Eight neutrons in the 0i13/2 shell with a repulsion in J = 12 pairs alone: bounds on the ground state

Eight neutrons occupy one j = 13/2 orbit, a finite basis of 14 states. In MeV,
H = n₁₂,
where n_J counts the pairs of angular momentum J = 0, 2, …, 12. The lowest level thus has as few J = 12 pairs as its quantum numbers permit. Bound E, the lowest of the 151 levels with any total spin I.

Bounds are rounded outwards (lower ones down, upper ones up). Gaps and percentages come from the printed numbers.

⟨H⟩ depends only on the mean n_J ≥ 0, so minimizing it under any conditions that every state obeys bounds E from below. There are 8·7/2 = 28 pairs, so E ≥ 28·0 = 0. That minimum has n₀ = 28.

The square of the rank-k multipole operator (k = 1, …, 13) can't be negative. Recoupled into pairs, it is G_k = 8 + 2 Σ R_k(J) n_J ≥ 0, with R_k(J) = −14{13/2 13/2 J; 13/2 13/2 k} (a 6j symbol). The six holes form pairs too. In a channel of w = 2J + 1 states, reordering the operators counts h_J = n_J + w(1 − 2·8/14) ≥ 0 of them, so n₀ ≥ 1/7, n₂ ≥ 5/7, n₄ ≥ 9/7, n₆ ≥ 13/7, n₈ ≥ 17/7, n₁₀ ≥ 3 and n₁₂ ≥ 25/7. With v particles unpaired (the seniority), the quasi-spin Casimir gives n₀ = (8 − v)(8 − v)/28. The levels divide into 1 with v = 0, 6 with v = 2, 48 with v = 4 and 96 with v = 6, so n₀ ≤ 16/7.

Of these 21 inequalities the minimum violates 14. Each step imposes the violated one that raises the bound most. Only the closest runners-up are named, and bounds come from the unrounded minima.
1. Imposing n₁₂ ≥ 25/7 gives E ≥ 3.57, at n₀ = 171/7 and n₁₂ = 25/7. In its place, n₂ ≥ 5/7 would give no gain, n₄ ≥ 9/7 would give no gain and n₆ ≥ 13/7 would give no gain.
2. Imposing n₂ ≥ 5/7 gains nothing, but moves the minimum to n₀ = 166/7, n₂ = 5/7 and n₁₂ = 25/7.
3. Imposing n₄ ≥ 9/7 gains nothing, but moves the minimum to n₀ = 157/7, n₂ = 5/7, n₄ = 9/7 and n₁₂ = 25/7.
4. Imposing n₆ ≥ 13/7 gains nothing, but moves the minimum to n₀ = 144/7, n₂ = 5/7, n₄ = 9/7, n₆ = 13/7 and n₁₂ = 25/7.
5. Imposing n₈ ≥ 17/7 gains nothing, but moves the minimum to n₀ = 127/7, n₂ = 5/7, n₄ = 9/7, n₆ = 13/7, n₈ = 17/7 and n₁₂ = 25/7.
6. Imposing n₁₀ ≥ 3 gains nothing, but moves the minimum to n₀ = 106/7, n₂ = 5/7, n₄ = 9/7, n₆ = 13/7, n₈ = 17/7, n₁₀ = 3 and n₁₂ = 25/7.
7. G₁ = 8 − (390 n₀ + 366 n₂ + 310 n₄ + 222 n₆ + 102 n₈ − 50 n₁₀ − 234 n₁₂)/195 is −24 there. Imposing G₁ ≥ 0 gains nothing, but moves the minimum to n₂ = 5/7, n₄ = 9/7, n₆ = 13/7, n₈ = 294/19, n₁₀ ≈ 5.10 and n₁₂ = 25/7.
8. Imposing n₀ ≥ 1/7 gains nothing, but moves the minimum to n₀ = 1/7, n₂ = 5/7, n₄ = 9/7, n₆ = 13/7, n₈ ≈ 15.06, n₁₀ = 102/19 and n₁₂ = 25/7.
9. G₂ = 8 + (260 n₀ + 213 n₂ + 115 n₄ − 6 n₆ − 106 n₈ − 125 n₁₀ + 13 n₁₂)/130 is −6.58 there. Imposing G₂ ≥ 0 gains nothing, but moves the minimum to n₀ = 1/7, n₂ = 5/7, n₄ = 337/77, n₆ ≈ 4.83, n₈ = 17/7, n₁₀ = 203/17 and n₁₂ = 25/7.
10. G₇ = 8 − (1385670 n₀ − 330429 n₂ − 177745 n₄ + 409149 n₆ − 465201 n₈ + 488675 n₁₀ + 155727 n₁₂)/692835 is −1.27 there. Imposing G₇ ≥ 0 gains nothing, but moves the minimum to n₀ = 1/7, n₂ = 5/7, n₄ ≈ 4.78641, n₆ ≈ 3.88495, n₈ ≈ 3.14031, n₁₀ ≈ 11.75975 and n₁₂ = 25/7.
Now all 21 hold, and n₄ ≥ 9/7, n₆ ≥ 13/7, n₈ ≥ 17/7 and n₁₀ ≥ 3 are no longer tight. The linear program's multipliers give a certificate, in which no term after the first is negative in this sector. Using Σ n_J = 28,
H = 25/7 + h₁₂ ≥ 25/7.
Leaving out one group at a time, the linear program falls to 2.86 without the hole pairs, and can spare seniority, the even-rank G_k or the odd-rank G_k.

Trial states in this sector bound E from above. The one of seniority 0, with n_J ≈ 2.29, 1.43, 2.57, 3.71, 4.86, 6.00, 7.14, gives E ≤ 7.15. The best vector in 151 determinants (10 ms), with n_J ≈ 0.38, 1.83, 2.90, 3.41, 5.45, 9.43, 4.60, gives E ≤ 4.61. The best vector's excess of 1.04 MeV over 3.57 comes from the certificate's terms (multiplier times value in the unrounded state), led by 1·1.03 for h₁₂ (99%). The other 1% is rounding.

For O of the form a†a†a† (T1) or a†a†a (T2), the three-body terms of O†O + OO† ≥ 0 cancel, which leaves 34 matrix conditions on the n_J, of size ≤ 7. Another minimum of the linear program violates 23, above all T2 at rank 5/2. That one implies −30 n₀ + 19 n₂ + 140 n₄ − 13 n₆ + 79 n₈ − 74 n₁₀ − 2 n₁₂ ≥ 0, where step 10 has −0.40, and this cut alone gains nothing. With all 34, a minimum (uncertified) has n_J ≈ 0.41, 2.19, 2.88, 2.91, 5.24, 10.27, 4.10.
conditions | E ≥ | gap | time
sum rules | 0.00 | 150% | <1 ms
linear program | 3.57 | 34% | 1 ms
+ T1 | 3.57 | 34% | 20 ms
+ T2 | 4.10 | 17% | 40 ms
Gaps to the upper bound are shares of the 3.08 MeV of binding below 7.69, the mean energy of all states. So 4.10 ≤ E ≤ 4.61 MeV, with the lower bound from the T2 row, whose own certificate isn't printed.

For neighbouring particle numbers, the two lower bounds and the upper one are:
neutrons | levels | linear program | + T1, T2 | E ≤
6 | 151 | 0.00 | 0.53 | 1.03
7 | 169 | 0.83 | 2.17 | 2.53
8 | 151 | 3.57 | 4.10 | 4.61
9 | 102 | 7.14 | 7.14 | 7.15
10 | 55 | 10.71 | 10.71 | 10.72
The second difference E(7) + E(9) − 2E(8) is therefore between 0.09 and 1.48 MeV. So E(8) lies below the mean of its neighbours.